Charge transfer with four strictly correlated electrons on 10 sites of a triangular lattice

A finite lattice model has four electrons, at most one per site. Along two unit vectors at 60°, the sites are A (1,0), B (0,1), C (1,1), D (6,0), E (7,0), F (8,0), G (5,1), H (6,1), J (7,1), K (6,2):

   A         D E F
  B C       G H J
               K

The gate-screened pair energy 120(1/r − 1/√(r² + 9)) is rounded to w = 82, 35, 27, 15, 6, 4, 3, 3, 2, 2, 2, 1, 1 at squared distances r² = 1, 3, 4, 7, 16, 21, 25, 31, 36, 39, 43, 49, 57. For 0 ≤ x ≤ 0.8 the mean occupations are ρ = A 0.6, B 0.8 − x, C 0.5, D 0.4, E 0.35, F 0.35, G 0.35, H 0.35, J x, K 0.3. A plan is a mixture of configurations (lists of occupied sites) with these means, and V(x) is the least mean repulsion of any plan.

The pair energies are
   B  C D  E  F  G  H  J  K
A 82 82 3  2  1  4  3  2  2
B    82 3  2  1  3  2  1  2
C       4  3  2  6  3  2  3
D         82 27 82 82 35 27
E            82 35 82 82 35
F               15 35 82 27
G                  82 27 35
H                     82 82
J                        82

Lower bounds. For a potential u on the sites, let c be the least of repulsion minus summed u over the 210 configurations. Averaging over a plan gives V(x) ≥ c + Σ u_i ρ_i(x), a line of slope u_J − u_B. Each u below is optimal at the stated x, and a configuration that attains c is in brackets.
1. At x = 0, u = (32, 32, 34, 51, 44, 0, 32, 71, 22, 16) has c = 119 − 131 = −12 (ABDK) and Σuρ = 138.45 − 10x, so V ≥ 126.45 − 10x.
2. At x = 0.8, u = (2, 0, 5, 36, 55, 34, 18, 90, 97, 35) has c = 174 − 194 = −20 (ACHJ) and Σuρ = 97.55 + 97x, so V ≥ 77.55 + 97x.
3. Lines 1 and 2 cross at x ≈ 0.46, where u = (1, 0, 3, 28, 38, 0, 16, 73, 47, 9) has c = 128 − 79 = 49 (ACDJ) and Σuρ = 60.45 + 47x, so V ≥ 109.45 + 47x.
4. Lines 1 and 3 cross at x ≈ 0.30, where u = (25, 24, 26, 51, 49, 0, 28, 73, 24, 9) has c = 175 − 173 = 2 (ABDH) and Σuρ = 122.8, so V ≥ 124.8.
5. Lines 2 and 3 cross at x ≈ 0.64, where u = (2, 0, 5, 36, 39, 3, 26, 82, 58, 19) has c = 128 − 101 = 27 (ACDJ) and Σuρ = 76.3 + 58x, so V ≥ 103.3 + 58x.
6. Lines 1 and 4 cross at x ≈ 0.17, where u = (33, 32, 34, 51, 45, 0, 32, 73, 24, 17) has c = 175 − 189 = −14 (ABDH) and Σuρ = 140.4 − 8x, so V ≥ 126.4 − 8x.
7. Lines 3 and 4 cross at x ≈ 0.33, where u = (16, 15, 17, 42, 63, 14, 19, 64, 38, 0) has c = 126 − 111 = 15 (ABDJ) and Σuρ = 102.9 + 23x, so V ≥ 117.9 + 23x.
8. Lines 3 and 5 cross at x ≈ 0.56, where u = (2, 0, 5, 29, 39, 3, 19, 75, 51, 12) has c = 128 − 87 = 41 (ACDJ) and Σuρ = 66.5 + 51x, so V ≥ 107.5 + 51x.
9. Lines 2 and 5 cross at x ≈ 0.66, where u = (2, 0, 5, 36, 55, 34, 18, 90, 89, 27) has c = 174 − 186 = −12 (ACHJ) and Σuρ = 95.15 + 89x, so V ≥ 83.15 + 89x.
10. Lines 3 and 7 cross at x ≈ 0.35, where u = (2, 1, 3, 28, 49, 0, 5, 73, 47, 9) has c = 126 − 78 = 48 (ABDJ) and Σuρ = 61.85 + 46x, so V ≥ 109.85 + 46x.
11. Lines 3 and 8 cross at x ≈ 0.49, where u = (2, 0, 4, 29, 39, 2, 18, 75, 50, 11) has c = 128 − 85 = 43 (ACDJ) and Σuρ = 65 + 50x, so V ≥ 108 + 50x.

Upper bounds. At both ends, and wherever the highest line changes, a plan attains it:
x = 0: 0.35 ABEG + 0.25 BCFH + 0.15 ACDK + 0.1 BCDH + 0.05 ABDK + 0.05 ADFK + 0.05 BDFK costs 0.35·128 + 0.25·125 + 0.15·121 + 0.1·176 + 0.05·119 + 0.05·87 + 0.05·87 = 126.45.
Lines 1 and 6, x = 0.05/2 = 0.025: 0.325 ABEG + 0.25 BCFH + 0.125 ACDK + 0.1 ADFK + 0.1 BCDH + 0.05 ABDK + 0.025 BCDJ + 0.025 BEGK costs 0.325·128 + 0.25·125 + 0.125·121 + 0.1·87 + 0.1·176 + 0.05·119 + 0.025·127 + 0.025·112 = 126.2.
Lines 6 and 4, x = 1.6/8 = 0.2: 0.2 AEGK + 0.2 BCDJ + 0.2 BCFH + 0.15 ABEG + 0.1 ACDH + 0.1 ADFK + 0.05 ABFH costs 0.2·113 + 0.2·127 + 0.2·125 + 0.15·128 + 0.1·177 + 0.1·87 + 0.05·124 = 124.8.
Lines 4 and 7, x = 6.9/23 = 0.3: 0.3 AEGK + 0.3 BCDJ + 0.1 ACFH + 0.1 ADFH + 0.1 BCFH + 0.05 ABEG + 0.05 ABFH costs 0.3·113 + 0.3·127 + 0.1·126 + 0.1·151 + 0.1·125 + 0.05·128 + 0.05·124 = 124.8.
Lines 7 and 10, x = 8.05/23 = 0.35: 0.3 AEGK + 0.3 BCDJ + 0.15 ACFH + 0.1 ADFH + 0.05 ABFH + 0.05 BCFH + 0.05 BEGJ costs 0.3·113 + 0.3·127 + 0.15·126 + 0.1·151 + 0.05·124 + 0.05·125 + 0.05·150 = 125.95.
Lines 10 and 3, x = 0.4: 0.25 AEGK + 0.25 BCDJ + 0.2 ACFH + 0.1 ADFH + 0.1 BEGJ + 0.05 ADFK + 0.05 BCHJ costs 0.25·113 + 0.25·127 + 0.2·126 + 0.1·151 + 0.1·150 + 0.05·87 + 0.05·172 = 128.25.
Lines 3 and 11, x = 1.45/3 = 29/60: 11/60 BEGJ + 1/6 ACDJ + 1/6 AEGK + 2/15 ADFK + 2/15 BCHJ + 7/60 ACFH + 1/12 CDFH + 1/60 ADFH costs (11/60)·150 + (1/6)·128 + (1/6)·113 + (2/15)·87 + (2/15)·172 + (7/60)·126 + (1/12)·153 + (1/60)·151 = 793/6.
Lines 11 and 8, x = 0.5: 0.15 ACDJ + 0.15 ADFK + 0.15 AEGK + 0.15 BCHJ + 0.15 BEGJ + 0.1 ACFH + 0.1 CDFH + 0.05 AEGJ costs 0.15·128 + 0.15·87 + 0.15·113 + 0.15·172 + 0.15·150 + 0.1·126 + 0.1·153 + 0.05·152 = 133.
Lines 8 and 5, x = 4.2/7 = 0.6: 0.3 AEGJ + 0.2 BCHJ + 0.15 ADFK + 0.1 CDFH + 0.1 CDFK + 0.05 ACDJ + 0.05 ACHJ + 0.05 AEGK costs 0.3·152 + 0.2·172 + 0.15·87 + 0.1·153 + 0.1·90 + 0.05·128 + 0.05·174 + 0.05·113 = 138.1.
Lines 5 and 9, x = 20.15/31 = 0.65: 0.35 AEGJ + 0.15 ADFK + 0.15 BCHJ + 0.15 CDFK + 0.1 ACHJ + 0.05 CDFH + 0.05 CDHJ costs 0.35·152 + 0.15·87 + 0.15·172 + 0.15·90 + 0.1·174 + 0.05·153 + 0.05·208 = 141.
Lines 9 and 2, x = 5.6/8 = 0.7: 0.35 AEGJ + 0.15 ADFK + 0.15 CDFK + 0.1 ACHJ + 0.1 BCHJ + 0.1 CDHJ + 0.05 CFHJ costs 0.35·152 + 0.15·87 + 0.15·90 + 0.1·174 + 0.1·172 + 0.1·208 + 0.05·206 = 145.45.
x = 0.8: 0.35 AEGJ + 0.15 ADFK + 0.15 CFHJ + 0.1 ACHJ + 0.1 CDHJ + 0.1 CDJK + 0.05 CDFK costs 0.35·152 + 0.15·87 + 0.15·206 + 0.1·174 + 0.1·208 + 0.1·153 + 0.05·90 = 155.15.
Mixing neighbouring plans attains it in between, so V is exact throughout. Its greatest sag below its end-to-end chord is 13.06, and relative to that the largest gap was 69% with 2 lines, 10% with 3, 6.6% with 4, 4.7% with 5 or 6, 2.4% with 7 or 8, 0.37% with 9 and 0.096% with 10.

At a kink two potentials are optimal, so their difference stops a combination of counts n from fluctuating:
x | slope | in every optimal plan
0.025 | −10 → −8 | 2n(HJ) + n(AEK) = 2
0.2 | −8 → 0 | 3n(E) + 2n(DFHJ) + n(G) = 4, and also n(ABCK) = 2
0.3 | 0 → 23 | n(EFJ) = 1
0.35 | 23 → 46 | n(HJK) = 1
0.4 | 46 → 47 | 11n(G) − n(AB) − 11n(E) = −1, and also n(AB) = 1
29/60 | 47 → 50 | 2n(J) + n(FGHK) − n(B) = 2
0.5 | 50 → 51 | n(CFGJK) = 2
0.6 | 51 → 58 | n(DGHJK) = 2
0.65 | 58 → 89 | 31n(FJ) + 16n(E) + 8n(HK) − 8n(G) = 39, and also n(FJ) = 1
0.7 | 89 → 97 | n(JK) = 1
For any bias b between 58 and 89, V(x) − bx is least at x = 0.65.